Density-matrix bounds for 3-chlorocyclopropene (C₃H₃Cl) as the C3–Cl bond stretches, (6e, 6o)

The model geometry is Cs, with these bond lengths in Å: C1–C2 1.31; C1–C3, C2–C3 1.48; C3–Cl 1.79; C1–H1, C2–H2 1.06; C3–H3 1.08. Angles: Cl–C3–C1 119°, H3–C3–C1 124°, H1–C1–C3 145°. Dihedrals: C2–C3–C1–H1 177°, Cl–C3–C1–C2 about −106°, H3–C3–C1–C2 about 109°. From there C3–Cl is set to r = 1.5, 1.79, 2.1, 2.6, 3, 3.6 and 4.5 Å, the pieces moving rigidly. At each point H is the Coulomb Hamiltonian of 6 electrons in the 6 natural orbitals of a ¹A′ CASSCF/6-31G solution, with 16 inner orbitals (11 a′, 5 a″) kept full. This finite model is defined by its integrals in double precision, and its lower bounds say nothing about the continuum.

Orbitals at 1.79 Å (Cs labels; main atomic weights):
1 (a′): σ(C1–C2); C1/C2 2p 78%, C1/C2 2s 16%
2 (a′): σ(C3–Cl); Cl 3p 58%, C3 2p 30%
3 (a′): mixed; C1/C2 2p 94%
4 (a″): mixed; C1/C2 2p 100%
5 (a′): σ*(C3–Cl); C3 2p 39%, Cl 3p 34%
6 (a″): σ*(C1–C2); C1/C2 2p 58%, C1/C2 2s 35%

E(r) is H's lowest singlet eigenvalue, in millihartree (mEh) from −574.650 hartree. The correlation energy will mean its depth below the restricted Hartree–Fock solution of H that is reached from Φ, the closed-shell determinant of these orbitals with most weight in that state. How do the lower bounds hold up along this path, and do MP2 or coupled cluster fall below them?

Energy bounds are rounded outwards (lower ones down, upper ones up), and MP2, CCSD and CCSD(T) energies towards E. The bounds' gaps, and the percentages that follow, come from the printed numbers.

⟨H⟩ is linear in the one- and two-electron density matrices (the moments), so its minimum under conditions that every state obeys is a lower bound, here certified in interval arithmetic. The minimizing moments are called the optimum. With annihilators a, occupations n = a†a and their total N, ⟨B†B⟩ ≥ 0 for any linear combination B of monomials aa (D), a†a† (Q) or a†a (G). For aaa (T1) or a†aa (T2), the three-electron terms cancel in ⟨B†B + BB†⟩ ≥ 0. The moments are spin-invariant, and obey the sum rules ⟨X(N − 6)⟩ = ⟨XS_z⟩ = 0 for X = 1 or a†a.

Full CI gives the trial state Ψ (¹A′), which is numerically exact, so the gaps below are the lower bounds' own slack.
r | natural occupations | weight of Φ | correlation energy | E ≤
1.5 Å | 1.99 1.98 1.92 0.08 0.02 0.01 | 0.94 | 73.2 | 6.387
1.79 Å | 1.98 1.97 1.92 0.08 0.03 0.02 | 0.94 | 77.7 | −77.984
2.1 Å | 1.98 1.95 1.92 0.07 0.06 0.02 | 0.93 | 82.0 | −75.112
2.6 Å | 1.98 1.94 1.85 0.14 0.07 0.02 | 0.89 | 90.4 | −34.187
3 Å | 1.98 1.94 1.71 0.29 0.07 0.02 | 0.82 | 105 | −5.710
3.6 Å | 1.98 1.94 1.35 0.65 0.07 0.02 | 0.65 | 143 | 14.205
4.5 Å | 1.98 1.93 1.08 0.92 0.07 0.02 | 0.51 | 184 | 19.508

Lower bounds, with each gap as a share of the correlation energy:
r | DQ | DQG | DQG+T1 | DQG+T1+T2
1.5 Å | −125.3 (180%) | 4.487 (2.6%) | 5.738 (0.89%) | 6.328 (0.081%)
1.79 Å | −209.7 (170%) | −80.33 (3.0%) | −78.691 (0.91%) | −78.055 (0.091%)
2.1 Å | −206.4 (160%) | −78.43 (4.0%) | −75.913 (0.98%) | −75.205 (0.11%)
2.6 Å | −169.0 (149%) | −39.43 (5.8%) | −35.124 (1.0%) | −34.315 (0.14%)
3 Å | −147.8 (135%) | −11.41 (5.4%) | −6.682 (0.93%) | −5.856 (0.14%)
3.6 Å | −127.5 (99.1%) | 9.77 (3.1%) | 13.350 (0.60%) | 14.044 (0.11%)
4.5 Å | −115.2 (73%) | 16.11 (1.8%) | 18.726 (0.43%) | 19.351 (0.085%)
mean seconds | 0.02 | 0.04 | 0.08 | 0.4

Next is the DQG optimum, uncertified. An eigenvalue is the least value of a condition's mean square over B with coefficients of norm 1 (– if above −10⁻⁵).
r | DQG gap | largest difference from Ψ's occupations | T1 eigenvalue | T2 eigenvalue | gap closed by T1
1.5 Å | 1.900 | 0.0060 | −0.0029 | −0.0049 | 66%
1.79 Å | 2.346 | 0.0066 | −0.0050 | −0.012 | 70%
2.1 Å | 3.318 | 0.0084 | −0.0086 | −0.018 | 76%
2.6 Å | 5.243 | 0.012 | −0.014 | −0.026 | 82%
3 Å | 5.70 | 0.015 | −0.015 | −0.023 | 83%
3.6 Å | 4.435 | 0.028 | −0.012 | −0.017 | 81%
4.5 Å | 3.398 | 0.020 | −0.013 | −0.017 | 77%

At 1.79 Å, Ψ has the leading weights |222000⟩ 0.938, |220200⟩ 0.031, |202020⟩ 0.012 (digits are occupations of that point's natural orbitals, in order). The DQG optimum violates T2, for example on orbitals 3, 4 [mixed] and 5 [σ*(C3–Cl)]. Take B₁ = a†₅↓a₄↓a₃↑ and B₂ = a†₅↓a₅↑a₄↓ (braces are anticommutators).
rounded mean of | Ψ | DQG
{B₁†, B₁} = n₃↑n₄↓(1−n₅↓) + (1−n₃↑)(1−n₄↓)n₅↓ = n₅↓ + n₃↑n₄↓ − n₃↑n₅↓ − n₄↓n₅↓ | 0.0059 | 0.0057
{B₂†, B₂} = n₄↓n₅↑(1−n₅↓) + (1−n₄↓)(1−n₅↑)n₅↓ | 0.0001 | 0.0004
{B₁†, B₂} = −[n₄↓(1−n₅↓) − (1−n₄↓)n₅↓]a†₃↑a₅↑ = −(n₄↓ − n₅↓)a†₃↑a₅↑ | 0.0002 | 0.0037
In the last column the cross term's size exceeds the Cauchy–Schwarz limit √(0.0057×0.0004) = 0.0015. For B = B₁ − 2B₂, ⟨B†B + BB†⟩ = 0.0057 + 4×0.0004 − 4×0.0037 = −0.0075, against 0.0055 in Ψ. Alone, this 2×2 block gives E ≥ −80.28, closing 2.1% of the gap.

That optimum also violates T1, for example on orbitals 1 [σ(C1–C2)], 2 [σ(C3–Cl)] and 5 [σ*(C3–Cl)]. Take B₁ = a₂↓a₂↑a₁↑ and B₂ = a₅↓a₅↑a₁↑.
rounded mean of | Ψ | DQG
{B₁†, B₁} = n₁↑n₂↑n₂↓ + (1−n₁↑)(1−n₂↑)(1−n₂↓) = 1 − n₁↑ − n₂↑ − n₂↓ + n₁↑n₂↑ + n₁↑n₂↓ + n₂↑n₂↓ | 0.9745 | 0.9863
{B₂†, B₂} = n₁↑n₅↑n₅↓ + (1−n₁↑)(1−n₅↑)(1−n₅↓) | 0.0242 | 0.0116
{B₁†, B₂} = [n₁↑ + (1−n₁↑)]a†₂↑a†₂↓a₅↓a₅↑ = a†₂↑a†₂↓a₅↓a₅↑ | −0.1118 | −0.1126
In the last column the cross term's size exceeds the Cauchy–Schwarz limit √(0.9863×0.0116) = 0.1070. For B = B₁ + 8B₂, ⟨B†B + BB†⟩ = 0.9863 + 64×0.0116 − 16×0.1126 = −0.0729, against 0.7345 in Ψ. Alone, this 2×2 block gains next to nothing.

At 3 Å, where the DQG gap is largest in mEh, Ψ has the leading weights |222000⟩ 0.818, |220200⟩ 0.137, |202020⟩ 0.020. The DQG optimum violates T1, for example on orbitals 2 [mixed], 3 [σ(C3–Cl)] and 4 [σ*(C3–Cl)]. Take B₁ = a₄↓a₄↑a₃↑ and B₂ = a₄↑a₃↑a₂↓.
rounded mean of | Ψ | DQG
{B₁†, B₁} = n₃↑n₄↑n₄↓ + (1−n₃↑)(1−n₄↑)(1−n₄↓) = 1 − n₃↑ − n₄↑ − n₄↓ + n₃↑n₄↑ + n₃↑n₄↓ + n₄↑n₄↓ | 0.003 | 0.005
{B₂†, B₂} = n₂↓n₃↑n₄↑ + (1−n₂↓)(1−n₃↑)(1−n₄↑) | 0.002 | −0.001
{B₁†, B₂} = [n₃↑n₄↑ − (1−n₃↑)(1−n₄↑)]a†₄↓a₂↓ = −(1 − n₃↑ − n₄↑)a†₄↓a₂↓ | 0.000 | −0.008
The last column's −0.001 for B₂ is already impossible, and the cross term makes it worse. For B = B₁ + B₂, ⟨B†B + BB†⟩ = 0.005 − 0.001 − 2×0.008 = −0.012, against 0.005 in Ψ. Alone, this 2×2 block gives E ≥ −10.99, closing 7.4% of the gap.

That optimum also violates T2, for example on orbitals 2 [mixed], 4 [σ*(C3–Cl)] and 5 [mixed]. Take B₁ = a†₄↓a₅↑a₂↑ and B₂ = a†₂↓a₅↑a₂↑.
rounded mean of | Ψ | DQG
{B₁†, B₁} = n₂↑(1−n₄↓)n₅↑ + (1−n₂↑)n₄↓(1−n₅↑) = n₄↓ − n₂↑n₄↓ + n₂↑n₅↑ − n₄↓n₅↑ | 0.003 | 0.002
{B₂†, B₂} = n₂↑(1−n₂↓)n₅↑ + (1−n₂↑)n₂↓(1−n₅↑) | 0.003 | 0.001
{B₁†, B₂} = −[n₂↑n₅↑ − (1−n₂↑)(1−n₅↑)]a†₂↓a₄↓ = (1 − n₂↑ − n₅↑)a†₂↓a₄↓ | 0.000 | −0.007
In the last column the cross term's size exceeds the Cauchy–Schwarz limit √(0.002×0.001) = 0.001. For B = B₁ + B₂, ⟨B†B + BB†⟩ = 0.002 + 0.001 − 2×0.007 = −0.011, against 0.006 in Ψ. Alone, this 2×2 block gives E ≥ −11.20, closing 3.7% of the gap.

At 4.5 Å, Ψ has the leading weights |222000⟩ 0.514, |220200⟩ 0.438, |202020⟩ 0.013. The DQG optimum violates T2, for example on orbitals 2 [mixed], 3 [σ(C3–Cl)] and 4 [σ*(C3–Cl)]. Take B₁ = a†₂↓a₄↑a₂↑ and B₂ = a†₄↓a₄↑a₃↑.
rounded mean of | Ψ | DQG
{B₁†, B₁} = n₂↑(1−n₂↓)n₄↑ + (1−n₂↑)n₂↓(1−n₄↑) = n₂↓ − n₂↑n₂↓ + n₂↑n₄↑ − n₂↓n₄↑ | 0.007 | 0.006
{B₂†, B₂} = n₃↑n₄↑(1−n₄↓) + (1−n₃↑)(1−n₄↑)n₄↓ | 0.002 | 0.003
{B₁†, B₂} = [n₄↑ + (1−n₄↑)]a†₂↑a†₄↓a₃↑a₂↓ = a†₂↑a†₄↓a₃↑a₂↓ | −0.001 | 0.011
In the last column the cross term's size exceeds the Cauchy–Schwarz limit √(0.006×0.003) = 0.004. For B = B₁ − B₂, ⟨B†B + BB†⟩ = 0.006 + 0.003 − 2×0.011 = −0.013, against 0.011 in Ψ. Alone, this 2×2 block, the better of two tried, gives E ≥ 16.27, closing 4.7% of the gap.

MP2, CCSD (iterated from the CISD amplitudes) and CCSD(T) are floating-point values for the same H, on the restricted Hartree–Fock solution that Φ relaxes to. A value below a lower bound is marked with the first rung that shows it. A ? means that the printed bounds do not decide. Unmarked values lie above E.
r | HOMO–LUMO gap (hartree) | MP2 | CCSD | CCSD(T)
1.5 Å | 0.64 | 24.2 | 6.67 | 6.64
1.79 Å | 0.63 | −57.8 | −77.61 | −77.72
2.1 Å | 0.57 | −52.0 | −74.52 | −74.84
2.6 Å | 0.41 | −5.1 | −33.00 | −33.93
3 Å | 0.32 | 33.3 | −3.7 | −5.833 ?
3.6 Å | 0.21 | 77.7 | 18.0 | 9.8 < DQG+T1
4.5 Å | 0.14 | 98.3 | 24.5 | 1.6 < DQG
CCSD(T) is below this H's exact energy at 3.6 Å and 4.5 Å, at 4.5 Å by at least 19.351 − 1.6 = 17.751 mEh (9.6% of the correlation energy).

One point's lower bound and another's upper bound enclose E(4.5 Å) − E(1.79 Å), which the trial energies put at 97.492.
conditions | at least | at most | width over that
DQG | 16.11 − (−77.984) = 94.094 | 19.508 − (−80.33) = 99.838 | 5.9%
DQG+T1 | 18.726 − (−77.984) = 96.71 | 19.508 − (−78.691) = 98.199 | 1.5%
DQG+T1+T2 | 19.351 − (−77.984) = 97.335 | 19.508 − (−78.055) = 97.563 | 0.23%
DQG+T1 proves that 1.79 Å is the lowest of these points in this orbital space, whereas DQG cannot rule out 2.1 Å.